A particle in a heptomino

· A · ·
· B C D
E F G ·

A to G are unit squares. Bound the lowest eigenvalue λ of the continuum −∇² in the lettered region, with ψ = 0 on its walls. How much does λ rise when one square is removed?

Bounds, including those on each rise, are rounded outwards (lower ones down, upper ones up). Gaps and rises come from the printed bounds.

Enlarging the region lowers λ, so the enclosing 4×3 box gives λ ≥ π²(1/16 + 1/9) ≥ 1.713. Rounding it into a disc of the same area 7 also lowers it (Faber–Krahn), so λ ≥ 2.4048²π/7 ≥ 2.595. Along a wall-to-wall chord of length ℓ, the kinetic energy is at least π²/ℓ² per unit probability. Summed over the axis-parallel chords through a point, 1/ℓ² is 1/9 + 1/9 = 2/9 in B and F; 1/9 + 1/4 = 13/36 in C and G; 1/9 + 1 = 10/9 in A, D and E. So λ ≥ 2π²/9 ≥ 2.193.

The inscribed 2×2 rectangle BCFG gives λ ≤ π²/2 ≤ 4.935. A better trial state mixes the normalized ground states of four rectangles, each extended by zero: u₁ on BCFG (2×2, level 4.935), u₂ on ABF (1×3, level 10.97), u₃ on BCD (3×1, level 10.97) and u₄ on EFG (3×1, level 10.97). Where they overlap, (∫uᵢuⱼ, ∫∇uᵢ·∇uⱼ) is (0.486, 1.74) for u₁u₂, u₁u₃ and u₁u₄; (0.256, 0.563) for u₂u₃ and u₂u₄. These are rounded to the safe side, and ψ = 10u₁ + u₂ + u₃ + u₄ has ∫ψ² ≥ 133.184 and ∫|∇ψ|² ≤ 633.062, so λ ≤ 4.754.

Hersch's method gives each shared edge its own number p, and adds p∫ψ² over that edge to the energy on one side and −p∫ψ² on the other, which changes nothing in total. Each square then separates into intervals with these Robin coefficients at their ends (∞ at walls), and λ is at least the lowest square's level. The table gives each interval's two coefficients and its ground state, with rounded constants and coordinates measured within the square, and adds up the exact levels, each rounded down.

square | x ends: ground state | y ends: ground state | level ≥
A | (∞, ∞): sin(πx) | (−2.4, ∞): sinh(2.36(1−y)) | 9.86 − 5.56 = 4.30
B | (∞, 0.3): sin(1.74x) | (−0.2, 2.4): sin(0.982(1−y) + 0.39) | 3.03 + 0.96 = 3.99
C | (−0.3, 2.4): sin(0.891(1−x) + 0.36) | (0.4, ∞): sin(1.79(1−y)) | 0.79 + 3.20 = 3.99
D | (−2.4, ∞): sinh(2.36(1−x)) | (∞, ∞): sin(πy) | −5.56 + 9.86 = 4.30
E | (∞, −2.4): sinh(2.36x) | (∞, ∞): sin(πy) | −5.56 + 9.86 = 4.30
F | (2.4, 0): cos(1.13(1−x)) | (∞, 0.2): sin(1.69y) | 1.27 + 2.85 = 4.12
G | (0, ∞): cos(πx/2) | (∞, −0.4): sin(1.26y) | 2.46 + 1.59 = 4.05

Hence λ ≥ 3.99, set by B and C. Subdividing tightens this. Each row below uses the optimal p on its grid for the lower bound, and Rayleigh–Ritz with piecewise biquadratic functions for the upper one. Graded parts grow as 1:3:5:… from both ends.

parts per side | numbers p | functions | lower | upper | gap/upper | time
1 | 7 | 15 | 4.05 | 4.42 | 8.4% | 9 ms
2 equal | 42 | 85 | 4.14 | 4.35 | 4.8% | 10 ms
4 equal | 196 | 393 | 4.226 | 4.325 | 2.3% | 30 ms
8 equal | 840 | 1681 | 4.273 | 4.318 | 1.0% | 90 ms
8 graded | 840 | 1681 | 4.292 | 4.314 | 0.51% | 90 ms
16 graded | 3472 | 6945 | 4.3066 | 4.3127 | 0.14% | 0.4 s

The certificate's 3.99 closes 81% of the gap between Faber–Krahn's 2.595 and the upper bound 4.3127.

Removing a square can only raise λ. The same method encloses the new level, here for five of the squares, favouring the well-occupied ones, beside the (uncertified) probability that each held before. Rises are measured from [4.3066, 4.3127].

removed | probability | lower | upper | rise
B, which cuts off A | 27% | 8.552 | 8.594 | 98% to 100%
C, which cuts off D | 26% | 8.032 | 8.065 | 86% to 88%
D | 0.7% | 4.484 | 4.492 | 3.9% to 4.4%
F, which cuts off E | 25% | 7.729 | 7.771 | 79% to 81%
G | 20% | 7.663 | 7.704 | 77% to 79%